Bounds on the spin states of a ligand-bridged pair of ions of spin 1/2 and 3/2, with a hole

The cluster has five orbitals and five electrons, with model parameters in eV:
- ion A: orbital d₁ at ε = −3; U = 5
- ligand L: orbital p at ε = 0; no interaction
- ion B: orbitals d₁, d₂ and d₃ at ε = −9.8; U = 5, J = 0.8
Each atom has Σ εᵢnᵢ + U Σ nᵢ↑nᵢ↓, plus Kanamori's (U − 5J/2)nᵢnⱼ − 2J Sᵢ·Sⱼ + J(c†ᵢ↑c†ᵢ↓cⱼ↓cⱼ↑ + h.c.) for each pair of its orbitals. The hopping −t Σσ (c†ᵢσ cⱼσ + h.c.) has t = 1.2 for A(d₁)–L(p) and B(d₁)–L(p).

E(S) is this finite model's lowest energy with total spin S, measured from −24.6 eV, the rounded minimum without hopping. Which spin is lowest, and how much of the Hilbert space does a proof need?

Bounds are rounded outwards (lower ones down, upper ones up, after a tiny safety margin that can shift even round values). Differences and percentages come from the printed numbers.

Write n(s) for an atom with n electrons and spin s. The atomic multiplets used below are
- A: 0(0) at 0; 1(1/2) at −3; 2(0) at −1
- L: 0 for any filling
- B: 2(1) at −17; 2(0) at −15.4; 3(3/2) at −21.6; 3(1/2) at −19.2; 4(1) at −19.6; 4(0) at −18

Sort the states of spin S into classes by the multiplet on each atom. If a state's parts have lengths xₖ, then ⟨H⟩ ≥ Σ fₖxₖ² − 2Σ τₖₗxₖxₗ, where fₖ is class k's atomic energy and τₖₗ, for l < k, is the norm of the hopping between two classes. So this comparison matrix's lowest eigenvalue bounds E(S) from below. H also conserves the parity of the electron count in each of {A(d₁), L(p), B(d₁)}, B(d₂) and B(d₃), so each parity sector can have its own matrix, and E(S) is at least the least of their bounds. Numerically a lowest state lies in (odd, odd, odd) for S = 1/2, 3/2 and 5/2. There the matrix has 12 classes for S = 1/2, eight classes for S = 3/2 and one class for S = 5/2.

class | A L B | f | τ to earlier rows, S = 1/2 | τ to earlier rows, S = 3/2 | τ to earlier rows, S = 5/2 | x² at the bound, S = 3/2 | true weight
1 | 1(1/2) 1(1/2) 3(3/2) | 0 | – | – | – | 0.639 | 0.652
2 | 1(1/2) 0(0) 4(1) | 2 | 1.39 to 1 | 1.39 to 1 | no such state | 0.100 | 0.087
3 | 2(0) 0(0) 3(3/2) | 2 | no such state | 1.70 to 1 | no such state | 0.118 | 0.123
4 | 1(1/2) 1(1/2) 3(1/2) | 2.4 | 0.980 to 2 | 0.980 to 2 | no such state | 0.012 | 0.011
5 | 0(0) 2(0) 3(3/2) | 3 | no such state | 1.70 to 1 | no such state | 0.080 | 0.082
6 | 1(1/2) 0(0) 4(0) | 3.6 | 1.70 to 4 | no such state | no such state | – | –
7 | 2(0) 0(0) 3(1/2) | 4.4 | 1.70 to 4 | no such state | no such state | – | –
8 | 1(1/2) 2(0) 2(1) | 4.6 | 1.39 to 1, 0.980 to 4 | 1.39 to 1, 0.980 to 4 | no such state | 0.036 | 0.030
9 | 0(0) 1(1/2) 4(1) | 5 | 1.20 to 2 | 1.20 to 2, 1.20 to 5 | no such state | 0.010 | 0.010
10 | 0(0) 2(0) 3(1/2) | 5.4 | 1.70 to 4, 1.20 to 9 | no such state | no such state | – | –
11 | 1(1/2) 2(0) 2(0) | 6.2 | 1.70 to 4 | no such state | no such state | – | –
12 | 0(0) 1(1/2) 4(0) | 6.6 | 1.20 to 6, 1.20 to 10 | no such state | no such state | – | –
13 | 2(0) 1(1/2) 2(1) | 6.6 | 1.20 to 7, 1.20 to 8 | 1.20 to 3, 1.20 to 8 | no such state | 0.005 | 0.005
14 | 2(0) 1(1/2) 2(0) | 8.2 | 1.20 to 7, 1.20 to 11 | no such state | no such state | – | –

With their entries unrounded, the matrices' lowest eigenvalues are at least −1.366, −2.210 and −0.001. Next, keep all states below a cut in f. Alone they give an upper bound. Keeping their coupling to the rest, whose own block is replaced by floors from its comparison matrix, gives a lower bound. For S = 3/2 the cuts keep 2, 11, 21 and 24 of 24 states. The last row is a verified diagonalization, and the others took 0.2 s in all.

method | E(1/2) | E(3/2) | E(5/2)
classes by charge alone | ≥ −2.140 | ≥ −2.416 | ≥ −0.001
classes by multiplet | ≥ −1.574 | ≥ −2.241 | ≥ −0.001
classes by multiplet and parity | ≥ −1.366 | ≥ −2.210 | ≥ −0.001
cut at 1 eV | [−1.366, 0.001] | [−2.210, 0.001] | [−0.001, 0.001]
cut at 3 eV | [−1.366, −0.776] | [−1.939, −1.244] | [−0.001, 0.001]
cut at 6 eV | [−1.223, −1.203] | [−1.939, −1.894] | [−0.001, 0.001]
cut at 10 eV | [−1.223, −1.222] | [−1.939, −1.938] | [−0.001, 0.001]
all states | [−1.2222, −1.2221] | [−1.9385, −1.9384] | [−0.0001, 0.0001]

For S = 3/2 the multiplet bound in the sector shown misses the last row's upper end by 0.2716 eV, or 14% of |E(3/2)|, which measures the gain from hopping. Making the true state's couplings between classes all negative changes nothing, so the slack comes from its parts not attaining the norms and floors. The ground state is a quartet, and the doublet is 716.2 to 716.4 meV higher. Given its upper bound, the rows down to classes by multiplet already exclude the other spins shown.

With every hopping scaled, the bound by multiplet and parity and a numerical eigenvector give these brackets.

factor | E(1/2) | E(3/2) | E(5/2) | width/|E(3/2)|
0.25 | [−0.08528, −0.08521] | [−0.220, −0.183] | [−0.00001, 0.00001] | 20%
0.5 | [−0.3353, −0.3316] | [−0.755, −0.643] | [−0.00001, 0.00001] | 17%
1.5 | [−3.074, −2.483] | [−3.856, −3.432] | [−0.00001, 0.00001] | 12%
2 | [−5.041, −3.943] | [−5.574, −5.007] | [−0.00001, 0.00001] | 11%